Second-order bounds on the spin population of Be in quartet BeC⁺

BeC⁺ has a bond of 1.58 Å, with z pointing from Be to C. Ĥ is the Coulomb Hamiltonian of 5 electrons (4 more are frozen) in 8 orbitals: 3σ² 4σ¹ 1π² of Hartree–Fock (ROHF) in cc-pVTZ, and the 4 virtual combinations closest to the ANO-RCC-MB space. Its rounded integrals define a finite-basis problem, not the continuum one. Energies are in Eh, with totals counted from E(ROHF) = −52.044 Eh. The spin-averaged Fock levels are 3σ −0.987 (66% on C), 4σ −0.431 (96% on C), 1π −0.375 (83% on C), 5σ −0.272 (97% on Be), 2π −0.074 (83% on Be) and 6σ 0.264 (65% on Be). Percentages are uncertified weights of orbitals on atoms and, below, of vectors in excitations i → a of the ROHF determinant (only the largest are listed).

ψ is the lowest of 144 ⁴A₂ states (in C₂v), and A is the spin population of Be, n↑ − n↓ on that atom for the largest S_z. Operators are projected on these states. Atomic orbitals are the valence ANO-RCC-MB functions, projected on the active orbitals and Löwdin-orthogonalized. Enclose ⟨A⟩ in ψ with a width quadratic in the error of the trial states φ: Ritz vectors in the Hartree–Fock determinant's Krylov spaces. A sharp floor under the second level may be used. Bounds are rounded outwards. Widths are taken from the printed bounds; other table entries, intermediate steps and diagnostics use unrounded values.

As exceptions, shares of the width and ratios quoted in the text come from the printed numbers. The bound s on the sine of φ's angle to ψ is rounded up.

The one-electron matrix of n↑ has the rounded eigenvalues 0 (×4), 1 (×4). Filling the unrounded ones from either end with 4 up spins and 1 down spin gives A₋ = −1 ≤ A ≤ A₊ = 4. The second ⁴A₂ level (77% 4σ → 5σ), rounded down, is β = 0.136. A verified Cholesky factorization of Ĥ − β plus a rank-one term proves that only ψ lies below it (this step needs the whole matrix, and is not timed below). Let E and a be the means in φ, r = (Ĥ − E)φ, σ = ‖r‖ and f = (A − a)φ. By Temple and Eckart, the sine of φ's angle to ψ is at most s = σ/√(σ² + (β − E)²).

For x ⊥ φ, subtracting [Ĥ, |x⟩⟨φ| − |φ⟩⟨x|] from A leaves ⟨A⟩ unchanged since ψ is an eigenstate (the hypervirial theorem). In φ, the mean becomes a′ = a − 2⟨r, x⟩ and the spread ρ = ‖f − Kx‖, where K is Ĥ − E projected off φ. Splitting ψ along and across φ then puts ⟨A⟩ between a′ ∓ 2sρ + s²(A∓ − a′ ∓ 2σ‖x‖), and solving Kx ≈ f removes the term linear in s.

Krylov 8 has E = −0.0300 and σ = 0.005416, so s = 0.005416/√(0.005416² + 0.1660²) ≈ 0.0327. It has a = 0.45295, ‖f‖ = 0.7910 and ⟨r, f⟩ = −0.000191. On f, K has mean 0.48072 and root mean square 0.58104, so the best multiple is x = (0.48072/0.58104²) f = 1.42 f, with ρ = 0.7910×√(1 − (0.48072/0.58104)²) ≈ 0.444. With x minimizing ρ among m vectors f, Kf, …:
m | ms | ρ | ‖x‖ | a′ | 2sρ | lower | upper
0 | – | 0.791 | 0 | 0.45295 | 0.0516 | 0.39 | 0.51
1 | 0.3 | 0.444 | 1.13 | 0.45349 | 0.0290 | 0.422 | 0.487
2 | 1 | 0.229 | 2.07 | 0.45501 | 0.0150 | 0.438 | 0.474
4 | 2 | 0.0903 | 2.51 | 0.45571 | 0.00589 | 0.448 | 0.466
8 | 3 | 0.0163 | 2.64 | 0.45630 | 0.00106 | 0.4536 | 0.4612
16 | 4 | 0.000301 | 2.65 | 0.45656 | 1.96×10⁻⁵ | 0.4549 | 0.4604

At m = 16 the bounds are 0.45656 − 1.96×10⁻⁵ − 0.00106×(1.457 + 0.029) and 0.45656 + 1.96×10⁻⁵ + 0.00106×(3.543 + 0.029). The two terms in ρ are then 0.71% of the width, against 86% at m = 0. The last x is 60% 1π → 2π, 9.9% 3σ → 6σ and 9.4% 3σ → 4σ, and its largest contributions to a′ − a are 0.0021 (4σ → 5σ), 0.0019 (3σ → 5σ) and −0.00038 (3σ → 6σ).

Diagonalization gives 0.45661, from which these errors are counted. Each row uses the first m within 15% of its best width (before clipping to A's range), and the last column divides its width by 0.0823, the distance from ROHF's 0.3743 to the uncertified true 0.4566 (A₋ or A₊ marks a bound no better than that):
φ | dimension | σ | s | error of a | of the last a′ | width at m = 0 | m used | lower | upper | relative width
ROHF | 1 | 0.176 | 0.792 | −0.082 | −0.0054 | 4.9 | 1 | A₋ | 3.6 | 56
Krylov 2 | 2 | 0.0704 | 0.402 | −0.083 | −0.0032 | 2.1 | 8 | 0.14 | 1.10 | 12
Krylov 4 | 4 | 0.0269 | 0.161 | −0.059 | −0.00075 | 0.64 | 8 | 0.40 | 0.56 | 1.9
Krylov 6 | 6 | 0.0131 | 0.0791 | −0.027 | −0.00036 | 0.29 | 16 | 0.446 | 0.479 | 0.40
Krylov 8 | 8 | 0.00542 | 0.0327 | −0.0037 | −5.0×10⁻⁵ | 0.12 | 16 | 0.4549 | 0.4604 | 0.067
Krylov 12 | 12 | 0.00115 | 0.00694 | 0.00045 | −2.0×10⁻⁶ | 0.023 | 16 | 0.45653 | 0.45679 | 0.0032

From Krylov 2 to Krylov 12, s falls 58-fold, the plain width 91-fold and the corrected one 3700-fold. The ROHF value, 0.374286, is first excluded by Krylov 4, and Krylov 12 proves that correlation in this space raises ⟨A⟩ by 0.08224 to 0.08251. ⟨A⟩ is positive, as Krylov 2 is the first to prove. Of the uncertified shift, 0.0823, changes of spin occupation (chiefly 3σ +0.016, 4σ −0.019, 1π −0.037, 5σ +0.005 and 2π +0.034) supply 0.0320. The other 0.0503 is off-diagonal, A_pq times the spin density matrix, with its largest terms from 1π–2π (4×0.374×0.0353 ≈ 0.053), 3σ–6σ (2×0.462×(−0.0161) ≈ −0.015) and 4σ–5σ (2×0.137×0.0336 ≈ 0.0092).

Changing Be–C from 1.58 Å, with new orbitals, Krylov 12 gives:
Be–C | ROHF | range | s | m | ρ | a′ | lower | upper
1.40 Å | 0.415 | [−1, 4] | 0.0048 | 16 | 0.00022 | 0.46163 | 0.46159 | 0.46172
1.80 Å | 0.344 | [−1, 4] | 0.014 | 16 | 0.00079 | 0.48640 | 0.48610 | 0.48707
2.10 Å | 0.488 | [−1, 4] | 0.026 | 16 | 0.0020 | 0.6229 | 0.6217 | 0.6254
2.50 Å | 0.944 | [−1, 4] | 0.043 | 16 | 0.0018 | 0.8831 | 0.8794 | 0.8891

So ⟨A⟩ is lower at 1.58 Å than at any other value shown.